Building Bazley's bound for ¹Σg⁺, ³Σu⁺ and ¹Σu⁺ in two electrons on charges 1, 1/2 and 1 (line, R = 3 bohr)

Two electrons move in the continuum around fixed point charges: X(1), X(2) and X(3) lie on a line in that order, with spacing R, where R = 3. In atomic units Ĥ = h₁ + h₂ + 1/r₁₂, with h = −∇²/2 − 1/r_X(1) − (1/2)/r_X(2) − 1/r_X(3). Energies omit the Coulomb energy among the centres, 2·(1/2)/3 + 1/6 = 0.5. The point group is D∞h, of whose rotations about the z axis only multiples of 45° are used to sort the states. In each of the sectors ¹Σg⁺ (totally symmetric), ³Σu⁺ (transforming like z) and ¹Σu⁺, the levels are E₀ ≤ E₁ ≤ …, with each multiplet counted once. Which configurations carry the lower bound on E₀?

Bounds are rounded outwards (lower ones down, upper ones up), and M's diagonal is rounded up with a margin. Gaps and percentages come from the printed numbers.

The states of h below −0.142 are counted by the eigenvalues above 1 of its Birman–Schwinger kernel. Expanding that in 1518 Sturmians, with a bound on the rest, shows that eigenvalue number 32 is at most 0.971, so there are only 31: 6×σg + 5×σu + 4×πu + 2×πg + 2×δg + δu + φu. Gaussian orbitals |i⟩ approximate those, and 2×πu + 2×σg + πg + 2×σu + δg more, marked °, allow for correlation. Bounds on their residuals prove h ≥ Σ eᵢ|i⟩⟨i| − 0.142(1 − P), where P projects on all 43. These are the main ones used below, with their radius about the centre of charge, their mean inverse distance from each kind of centre (which shows where they sit) and their e:

orbital | √⟨r²⟩ | ⟨1/r_X(1)⟩ | ⟨1/r_X(2)⟩ | e
1σg | 2.92 | 0.53 | 0.46 | −0.8782
1σu | 3.29 | 0.61 | 0.34 | −0.8250
2σg | 3.00 | 0.42 | 0.60 | −0.5629
1πu | 3.94 | 0.26 | 0.32 | −0.4419
3σg | 5.5 | 0.22 | 0.24 | −0.3568
1πg | 5.0 | 0.25 | 0.24 | −0.3383
2σu | 6.5 | 0.22 | 0.20 | −0.3176
3σu | 5.5 | 0.25 | 0.24 | −0.2468
5σg | 9.8 | 0.13 | 0.14 | −0.1988
4σu | 11 | 0.13 | 0.12 | −0.1773
7σg° | 6.2 | 0.42 | 0.40 | −0.0877
6σu° | 7.1 | 0.31 | 0.31 | −0.0658

Without repulsion a configuration has its bare energy, the sum of its e. A state with an electron outside P is only known to lie above −0.8782 − 0.142 = −1.0202, a ceiling on every bound from these orbitals. Bazley's projection restores part of the repulsion: by Cauchy–Schwarz, 1/r₁₂ is at least the operator that is (Q r₁₂ Q)⁻¹ on a set Q of configurations and 0 elsewhere, so that replacement lowers every level. A bound is set either by an eigenvalue of the matrix inside Q or by something left outside. Q starts from the lowest configuration. Each later step adds the lowest one outside if that holds the bound down, and otherwise the one that gains most at that step. The first few give a certificate: with their bare energies D on a diagonal and a rounded matrix M ≥ Q r₁₂ Q, completing squares in D + M⁻¹ − x leaves as many negative ones as there are eigenvalues below x. That is done with the exact M⁻¹ and shown rounded, without terms under 0.0005, and rounding M and x can leave it a little below the table's row for the same configurations. The conclusions use each table's last row, and not these short certificates.

¹Σg⁺ has 8·9/2 (σg⊗σg) + 7·8/2 (σu⊗σu) + 6·7/2 (πu⊗πu) + 3·4/2 (πg⊗πg) + 3·4/2 (δg⊗δg) + 1·2/2 (δu⊗δu) + 1·2/2 (φu⊗φu) = 99 configurations. From above, 256 correlated Gaussians give −1.5170, which leaves 0.2394 to recover from bare (1σg)².

added to Q | its bare energy | bound set by | E₀ ≥ | recovered
(1σg)² | −0.8782 − 0.8782 = −1.7564 | (1σu)² | −1.6500 | 44.4%
(1σu)² | −0.8250 − 0.8250 = −1.6500 | Q's matrix | −1.5244 | 96.9%
1σg 2σg | −0.8782 − 0.5629 = −1.4411 | Q's matrix | −1.5219 | 98.0%
1σg 3σg | −0.8782 − 0.3568 = −1.2350 | Q's matrix | −1.5208 | 98.4%
1σg 7σg° | −0.8782 − 0.0877 = −0.9659 | Q's matrix | −1.5204 | 98.6%
1σg 5σg | −0.8782 − 0.1988 = −1.0770 | Q's matrix | −1.5200 | 98.7%
(1πu)² | −0.4419 − 0.4419 = −0.8838 | Q's matrix | −1.5197 | 98.9%
all 99 |  | Q's matrix | −1.5184 | 99.4%

For the first three, with x = −1.523:

rows of M | rows of M⁻¹, to four decimals | diagonal of D + M⁻¹ − x
3.69  −1.57  0.55 | 0.3246  0.1243  −0.0048 | 0.0912
−1.57  4.05  −1.30 | 0.1243  0.3273  0.1003 | 0.2003
0.55  −1.30  3.56 | −0.0048  0.1003  0.3183 | 0.4002

The quadratic form is about 0.400(v₃ − 0.012v₁ + 0.251v₂)² + 0.175(v₂ + 0.717v₁)² + 0.0012v₁². Outside Q nothing is below 1σg 3σg at −1.2350, so E₀ ≥ −1.523, against the table's −1.5219. Ignoring everything outside Q, (1σg)² alone, with its own ⟨r₁₂⟩, would give the false −1.7564 + 1/3.677 ≈ −1.484. Using only M's diagonal would give −1.485, which is 0.0320 above the upper bound.

³Σu⁺ has 8·7 (σg⊗σu) + 6·3 (πu⊗πg) + 3·1 (δg⊗δu) = 77 configurations. From above, 128 correlated Gaussians give −1.5120, which leaves 0.1912 to recover from bare 1σg 1σu.

added to Q | its bare energy | bound set by | E₀ ≥ | recovered
1σg 1σu | −0.8782 − 0.8250 = −1.7032 | Q's matrix | −1.5202 | 95.7%
1σu 2σg | −0.8250 − 0.5629 = −1.3879 | Q's matrix | −1.5162 | 97.8%
1σg 2σu | −0.8782 − 0.3176 = −1.1958 | Q's matrix | −1.5155 | 98.2%
1σg 6σu° | −0.8782 − 0.0658 = −0.9440 | Q's matrix | −1.5150 | 98.4%
1σu 3σg | −0.8250 − 0.3568 = −1.1818 | Q's matrix | −1.5147 | 98.6%
1σg 4σu | −0.8782 − 0.1773 = −1.0555 | Q's matrix | −1.5143 | 98.8%
1σg 3σu | −0.8782 − 0.2468 = −1.1250 | Q's matrix | −1.5142 | 98.8%
all 77 |  | Q's matrix | −1.5131 | 99.4%

For the first three, with x = −1.517:

rows of M | rows of M⁻¹, to four decimals | diagonal of D + M⁻¹ − x
5.47  −1.19  −0.50 | 0.1947  0.0496  0.0116 | 0.0085
−1.19  4.57  0.42 | 0.0496  0.2328  −0.0111 | 0.3619
−0.50  0.42  6.57 | 0.0116  −0.0111  0.1538 | 0.4750

The quadratic form is about 0.475(v₃ + 0.025v₁ − 0.023v₂)² + 0.362(v₂ + 0.138v₁)² + 0.0013v₁². Outside Q nothing is below 1σu 3σg at −1.1818, so E₀ ≥ −1.517, against the table's −1.5155.

¹Σu⁺ has 8·7 (σg⊗σu) + 6·3 (πu⊗πg) + 3·1 (δg⊗δu) = 77 configurations. From above, 256 correlated Gaussians give −1.2540, which leaves 0.4492 to recover from bare 1σg 1σu.

added to Q | its bare energy | bound set by | E₀ ≥ | recovered
1σg 1σu | −0.8782 − 0.8250 = −1.7032 | 1σu 2σg | −1.3879 | 70.2%
1σu 2σg | −0.8250 − 0.5629 = −1.3879 | Q's matrix | −1.2832 | 93.5%
1σg 2σu | −0.8782 − 0.3176 = −1.1958 | Q's matrix | −1.2808 | 94.0%
1πu 1πg | −0.4419 − 0.3383 = −0.7802 | Q's matrix | −1.2790 | 94.4%
1σg 6σu° | −0.8782 − 0.0658 = −0.9440 | Q's matrix | −1.2776 | 94.7%
1σu 3σg | −0.8250 − 0.3568 = −1.1818 | Q's matrix | −1.2762 | 95.1%
1σg 4σu | −0.8782 − 0.1773 = −1.0555 | Q's matrix | −1.2751 | 95.3%
all 77 |  | Q's matrix | −1.2642 | 97.7%

For the first three, with x = −1.283:

rows of M | rows of M⁻¹, to four decimals | diagonal of D + M⁻¹ − x
2.32  −0.64  0.48 | 0.4589  0.0808  −0.0269 | 0.0387
−0.64  3.45  −0.56 | 0.0808  0.3082  0.0206 | 0.2033
0.48  −0.56  6.51 | −0.0269  0.0206  0.1574 | 0.2446

The quadratic form is about 0.245(v₃ − 0.110v₁ + 0.084v₂)² + 0.202(v₂ + 0.412v₁)² + 0.0015v₁². Outside Q nothing is below 1σu 3σg at −1.1818, so E₀ ≥ −1.283, against the table's −1.2808.

Taking out of the full Q every configuration with an orbital of one symmetry lowers the bounds by:

orbitals | ¹Σg⁺ | ³Σu⁺ | ¹Σu⁺
σg | 0.2380 (to bare (1σg)²) | 0.1901 (to bare 1σg 1σu) | 0.4390 (to bare 1σg 1σu)
σu | 0.1316 (to bare (1σu)²) | 0.1901 (to bare 1σg 1σu) | 0.4390 (to bare 1σg 1σu)
πu | 0.0008 | 0.0004 | 0.0063
πg | under 0.0001 | 0.0004 | 0.0063
δg | under 0.0001 | under 0.0001 | under 0.0001
δu | under 0.0001 | under 0.0001 | under 0.0001
φu | under 0.0001 | unused | unused

The full bounds took 47 s. In the vector that attains each (uncertified), the slack comes from the projected repulsion and from replacing h by e. Those two parts reach from the unrounded bound up to that vector's own true energy, and so need not add up to the gap to the Gaussians' upper bound. That gap is also given relative to the ionization energy (the ion's ground energy, from a separate trial function, less this level's upper bound: −0.878 + 1.517 = 0.639 for ¹Σg⁺, −0.878 + 1.512 = 0.634 for ³Σu⁺, −0.878 + 1.254 = 0.376 for ¹Σu⁺).

sector | leading weights | true − projected repulsion | ⟨h₁ + h₂⟩ − bare | gap
¹Σg⁺ | (1σg)² 0.621, (1σu)² 0.351, 1σg 2σg 0.024 | 0.1920 − 0.1910 = 0.0010 | 0.0007 | 0.0014 (0.22%)
³Σu⁺ | 1σg 1σu 0.977, 1σu 2σg 0.020, 1σg 2σu 0.0010 | 0.1827 − 0.1823 = 0.0004 | 0.0006 | 0.0011 (0.17%)
¹Σu⁺ | 1σg 1σu 0.770, 1σu 2σg 0.167, 1σg 2σu 0.033 | 0.3625 − 0.3499 = 0.0126 | 0.0021 | 0.0102 (2.7%)